An acceptor in a spherical valence band under uniaxial strain

The Luttinger parameters are γ₁ = 1 and γ₂ = γ₃ = 0.4. With spin-3/2 matrices J, in effective atomic units, H = p² − 0.4(p·J)² + J_z² − 1/r. Enclose E, the lowest level with F_z = L_z + J_z = 5/2 and odd parity, in the 3D continuum.

Bounds are rounded outwards (lower ones down, upper ones up). Gaps and percentages come from the printed numbers.

The bands' inverse masses are 0.2 and 1.8. At p = 0 the states J_z = 3/2, 1/2, −1/2, −3/2 have energies 2.25, 0.25, 0.25 and 2.25, so the lowest edge is E₀ = 0.25. The kinetic energy is ½p·Gp for a 12×12 matrix G, whose symmetric choice has eigenvalues −0.6 (×4), 1.4 (×6) and 3 (×2). The momenta commute, so 0.8iε_abc J_c can be added to G_ab for free, which makes them 0.2 (×10) and 5 (×2).

The kinetic energy is at least 0.1p², and the sector's lowest Coulomb level has n = 2, so E ≥ −1/(2·0.2·2²) + 0.25 ≥ −0.37500. From above, the trial function r e^(−λr) with nℓ, m, spin = 2p, 1, 3/2 has ⟨H⟩ = 0.58λ² − 0.5λ + 2.25, and λ = 0.43 gives E ≤ 2.14225.

To prove E ≥ ε, show that H − ε has no negative eigenvalue. For a share t of the kinetic energy, write H − ε = [t(p² + λ²)/2 − 1/r] + W. The bracket is diagonal in the Sturmians, which are Coulomb functions with the common exponent λ and ⟨1/r⟩ = 1. Its entries are tλn − 1, with n = radial nodes + ℓ + 1, so only the first few are negative. W is a sum of squares ‖Xψ‖². Projecting each Xψ on a few Sturmians can only lower it, and leaves a finite matrix (Bazley–Fox).

Take t = 0.19, λ = 1.95 and ε = −0.11124, so that W = ½p·(G − 0.19)p + diag(2.0000025, 0.0000025, 0.0000025, 2.0000025). Drop the last term, which is positive. Let c₁ to c₆ be ψ's coefficients on (nℓ, m, spin) = (2p, 1, 3/2), (3p, 1, 3/2), (4p, 1, 3/2), (4f, 3, −1/2), (4f, 2, 1/2), (4f, 1, 3/2). The bracket is nonnegative on all others, and on these it gives
  −0.259c₁² + 0.1115c₂² + 0.482c₃² + 0.482c₄² + 0.482c₅² + 0.482c₆².
Projected on n ≤ 3, the term in p·(G − t)p adds
  1.577(c₁ + 0.002060c₂ − 0.3149c₃ + (45√3/91)c₄ − (45√2/91)c₅ + (9√15/91)c₆)²
  + 0.009743(c₂ + (√10/5)c₃ − (16√3/97)c₄ + (16√2/97)c₅ − 0.1278c₆)²
  + 0.004875(c₃)²
  + 0.02669(c₄ − 0.3690c₅ + 0.2021c₆)²
  + 0.01903(c₅ − 0.1268c₆)²
  + 0.01564(c₆)².
The sum has the diagonal 1.32, 0.121, 0.647, 1.67, 1.28, 0.731. Eliminating c₆ down to c₁ gives the pivots 0.731, 1.03, 0.881, 0.520, 0.121, 0.030. With no negative pivots, E ≥ −0.11124.

Now every square is projected on n ≤ N + 1 and ℓ ≤ max ℓ + 1. The upper bound is Rayleigh–Ritz's on n ≤ N, with its own λ, and both are checked in interval arithmetic.
N | max ℓ | functions | λ | t | lower | upper | gap/binding | seconds, given λ
2 | 1 | 1 | 1.5 | 0.19 | 0.03 | 2.2 | 46 | 0.1
3 | 2 | 2 | 1.2 | 0.19 | 0.08 | 2.2 | 45 | 0.2
4 | 3 | 6 | 1.1 | 0.18 | 0.133 | 0.2063 | 1.6 | 0.1
6 | 5 | 18 | 0.8 | 0.193 | 0.187 | 0.2035 | 0.35 | 0.2
8 | 6 | 34 | 0.8 | 0.16 | 0.1987 | 0.20322 | 0.096 | 0.2
11 | 7 | 74 | 0.8 | 0.147 | 0.20264 | 0.202940 | 0.0064 | 0.2
15 | 8 | 122 | 0.6 | 0.19 | 0.202883 | 0.202935 | 0.0011 | 0.3
21 | 9 | 242 | 0.8 | 0.14 | 0.2029055 | 0.2029155 | 2.1e-4 | 0.5
29 | 11 | 442 | 0.8 | 0.14 | 0.20291379 | 0.202914279 | 1.0e-5 | 1
37 | 13 | 698 | 0.8 | 0.14 | 0.202914181 | 0.202914208 | 5.7e-7 | 3
The binding energy obeys 0.047085792 ≤ E₀ − E ≤ 0.047085819, and relative gaps use its lower end. The earlier lower bounds fall short of the best upper one by 1230% (heaviest mass) and 667% (the worked projection).

Keeping only the lowest angular momenta, at N = 21 and the same λ, with t searched afresh:
max ℓ | its weight in ψ at N = 37 (uncertified) | lower | upper
1 | 9.2e-4 | none found | 2.1423
3 | 0.9520 | none found | 0.2062
5 | 0.0445 | 0.190 | 0.2032
7 | 0.0024 | 0.20268 | 0.202934

The best Ritz function's moments (uncertified), with the first trial's in brackets, are ⟨1/r⟩ ≈ 0.0998 (0.215), ⟨r⟩ ≈ 11.5 (5.81), ⟨p²⟩ ≈ 0.166 (0.185), ⟨J_z⟩ ≈ −0.498 (1.50) and ⟨J_z²⟩ ≈ 0.253 (2.25).

Varying the coefficient of J_z²:
coefficient of J_z² | E₀ | binding at least | at most
0 | 0 | 0.328644 | 0.328655
0.5 | 0.125 | 0.051480 | 0.051482
1 | 0.25 | 0.047085 | 0.047086
2 | 0.5 | 0.045850 | 0.045851
4 | 1 | 0.045329 | 0.045330

The sector's lowest level of H + gJ_z² is concave in g, and its slope is the mean ⟨J_z²⟩. So the chords between lower bounds at ±g and E ≤ 0.202914208 enclose that mean.
g | lower at g | lower at −g | mean ≥ | ≤
0.3 | 0.278522611 | 0.126521841 | 0.2520 | 0.2547
0.03 | 0.210495302 | 0.195326512 | 0.25270 | 0.25293
0.003 | 0.203672575 | 0.202155721 | 0.252789 | 0.252829